Weighted clusters for a compass–Heisenberg-type model on the bilayer square lattice, K = (1, 1), J = 0.2

Spins 1/2 with Pauli matrices σ = (X, Y, Z) sit on the infinite bilayer square lattice. Its 2D cell has two sites (A1, A2), and A1(1,0) is A1 shifted by (1,0) cells. Each cell's five bonds form two symmetry classes:
class 1, K₁ = 1: x-bonds A1–A1(1,0), A1–A1(0,1); y-bonds A2–A2(1,0), A2–A2(0,1) (in a layer, making separate nets)
class 2, K₂ = 1: z-bond A1–A2 (rungs, making dimers)
H = Σ K σᵞᵢσᵞⱼ + J Σ σᵢ·σⱼ counts each bond once, with J = 0.2. Here γ is the bond's own axis. Bound the ground-state energy per site, e.

Bounds are rounded outwards (lower ones down, upper ones up). Unless stated otherwise, gaps and percentages come from the printed numbers.

Let k₁, k₂ be the means of ⟨σᵞσᵞ⟩ over each class and c₁, c₂ those of ⟨σ·σ⟩ over each class. Then e = 2k₁ + 0.5 k₂ + 0.4 c₁ + 0.1 c₂. A symmetry that permutes the bonds' axes permutes X, Y and Z with them, by a rotation that includes time reversal if the permutation is odd. One bond is diagonal in Bell states, with levels −1.6, −0.8, 1.2, 1.2. Term by term, e ≥ −(5/2) × 1.6 = −4.0000.

Any state bounds e from above. These repeat a unit along the given cell vectors, perhaps with commuting or disjoint gates on top, so that interval arithmetic can evaluate them on the infinite lattice.
optimized unit | repeated by | e ≤
four unentangled spins | (1,1) (1,−1) | −2.4049
four spins with 10 commuting gates exp(−iθSᶻSᶻ), one a bond, in local axes | (1,1) (1,−1) | −2.4658
one 16-site cluster | (2,2) (2,−2) | −2.4583
one 16-site cluster joined by four 4-site gates | (2,2) (2,−2) | −2.4668

For Anderson's cluster bound, spread one cell's total couplings, 4 for k₁, 1 for k₂, 0.8 for c₁ and 0.2 for c₂, over the matching terms in a cluster, to make an operator W. Averaged over its symmetry copies, ⟨W⟩ = 2e in the ground state, so e ≥ λ/2 for its lowest eigenvalue λ. The weights can be tuned, and other terms added with weights that cancel over equivalent places, since neither changes that average. These are six of 43 clusters tried with tuned weights, each the best trade-off of bound and simplicity in its size range, except V, picked as a weaker contrast:
I, a square with one of its twelve neighbours: A1, A2, A2(1,0), A1(1,0), A1(−1,0)
II, A1 with its five neighbours and one further site: A1, A1(−1,0), A1(1,0), A1(0,1), A1(0,−1), A2, A2(−1,0)
III, A1 with its five neighbours and three further sites: A1, A1(−1,0), A1(1,0), A1(0,1), A1(0,−1), A2, A2(−1,0), A1(−1,1), A1(−1,−1)
IV, a class-1 bond with its eight neighbours: A1, A1(1,0), A2, A2(1,0), A1(−1,0), A1(2,0), A1(0,1), A1(0,−1), A1(1,1), A1(1,−1)
V, a class-2 bond with its eight neighbours: A1, A2, A1(1,0), A1(−1,0), A1(0,1), A1(0,−1), A2(1,0), A2(−1,0), A2(0,1), A2(0,−1)
VI, A1 with its five neighbours and eight further sites: A1, A2, A1(1,0), A1(−1,0), A1(0,1), A1(0,−1), A1(1,1), A1(1,−1), A1(−1,1), A1(−1,−1), A2(1,0), A2(−1,0), A2(0,1), A2(0,−1)

The table has certified lower bounds on e, with the number of free weights in brackets. The gap is from a row's best bound to the best trial state's energy, relative to that energy's magnitude, 2.4668.
cluster | sites | bonds by class | equal weights | tuned weights | added pair terms | added four-site terms | gap | seconds
I | 5 | 3+2 | −2.8207 | −2.6224 (6) | −2.6080 (21) | −2.5939 (46) | 5.2% | 0.1
II | 7 | 5+2 | −2.6821 | −2.5115 (8) | −2.4942 (35) | −2.4913 (188) | 0.99% | 1
III | 9 | 9+2 | −2.6376 | −2.4882 (12) | −2.4715 (58) | not run | 0.19% | 5
IV | 10 | 10+2 | −2.6272 | −2.4813 (8) | −2.4702 (35) | not run | 0.14% | 3
V | 10 | 8+5 | −2.5081 | −2.4907 (2) | −2.4906 (4) | −2.4906 (7) | 0.96% | 0.5
VI | 14 | 16+5 | −2.5090 | −2.4779 (6) | −2.4688 (38) | not run | 0.081% | 55
On VI, tuned weights close 74% of the gap from −2.5090 and added pair terms 22%. The 9 sites of III beat the 10 of V by 0.0191.

Number the sites of IV from 1 to 10. Each row's terms share its weight evenly.
for | terms | equal weight | mean in a ground state of that W | tuned weight
k₁ | 1–2 | 0.4 | −0.898 | 2.22
k₁ | 1–5, 2–6 | 0.8 | −0.948 | −0.15
k₁ | 1–7, 1–8, 2–9, 2–10 | 1.6 | −0.930 | 2.25
k₁ | 3–4 | 0.4 | −0.848 | 0.88
k₁ | 7–9, 8–10 | 0.8 | −0.993 | −1.2
k₂ | 1–3, 2–4 | 1 | −0.280 | 1
c₁ | 1–2 | 0.08 | −1.097 | 0.1
c₁ | 1–5, 2–6 | 0.16 | −1.183 | 0.27
c₁ | 1–7, 1–8, 2–9, 2–10 | 0.32 | −1.095 | 0.34
c₁ | 3–4 | 0.08 | −2.668 | −0.01
c₁ | 7–9, 8–10 | 0.16 | −1.363 | 0.1
c₂ | 1–3, 2–4 | 0.2 | −0.880 | 0.2
Equal weights let c₁ be −2.668 on 3–4 but −1.095 on the equivalent 1–7. Tuning gives these two terms the weights −0.010 and 0.085, and both means become −1.131 in a mixture of the tuned W's lowest states. With these rounded weights, interval Cholesky factorization proves W ≥ −4.9632, so e ≥ −2.4816. The table's −2.4813 comes from a separate certificate, with the weights tuned to seven decimals.

That optimum still tells apart operators that the lattice makes equivalent. Added terms equalize the sets (a) and (b) in turn, each the best of up to four tried, using seven of the 27 further free weights.
set | added terms | mean just before its turn | weight
(a) | X₁X₄, X₂X₃ | 0.136 | 0.21
(a) | Y₁Y₄, Y₂Y₃ | 0.047 | −0.26
(a) | X₃X₅, X₄X₆ | 0.134 | 0
(a) | Y₃Y₅, Y₄Y₆ | 0.103 | 0.01
(a) | X₃X₇, X₃X₈, X₄X₉, X₄X₁₀ | 0.134 | 0.02
(a) | Y₃Y₇, Y₃Y₈, Y₄Y₉, Y₄Y₁₀ | 0.106 | 0.02
(b) | Z₁Z₄, Z₂Z₃ | 0.027 | −0.12
(b) | Z₃Z₅, Z₄Z₆ | 0.083 | 0.04
(b) | Z₃Z₇, Z₃Z₈, Z₄Z₉, Z₄Z₁₀ | 0.080 | 0.08
The twelve earlier weights are now 3.14, −0.18, 2.16, 0.05, −1.17, 1, 0.06, 0.29, 0.38, −0.01, 0.08, 0.2. With this rounding, W ≥ −4.9478, so e ≥ −2.4739, a gain of 0.0077. With unrounded weights, the two steps bring 75% and 25% of the gain. The table's −2.4702 comes from a separate certificate, with all 35 free weights tuned to seven decimals.

The best lower bound is the table's entry for VI with added pair terms, whose certificate isn't printed. So −2.4688 ≤ e ≤ −2.4668. Diagonalizing 16 sites with periods (2,2) (2,−2) gives an uncertified −2.4680.

Retuning cluster IV, without added terms, at other values of J gives these bounds, beside its uncertified means:
J | e ≥ | k₁ | k₂ | c₁ | c₂
−0.4 | −1.5990 | −0.58 | −0.46 | 0.24 | 0.08
−0.2 | −1.6888 | −0.93 | −0.17 | −0.67 | 0.10
0 | −2.0320 | −0.98 | −0.13 | −0.98 | −0.13
0.4 | −3.0050 | −0.90 | −0.18 | −1.23 | −0.63
0.6 | −3.5873 | −0.83 | −0.23 | −1.30 | −0.86
1 | −4.8594 | −0.71 | −0.29 | −1.36 | −1.15
Used as a trial state at another J, the original ground state has energy e + (2c₁ + 0.5 c₂)(J − 0.2), which can't be below that row's bound. Since e ≤ −2.4668, J = 0.4 gives 2c₁ + 0.5 c₂ ≥ (−3.0050 + 2.4668)/0.2 ≥ −2.691 and J = 0 gives 2c₁ + 0.5 c₂ ≤ (−2.0320 + 2.4668)/(−0.2) ≤ −2.174.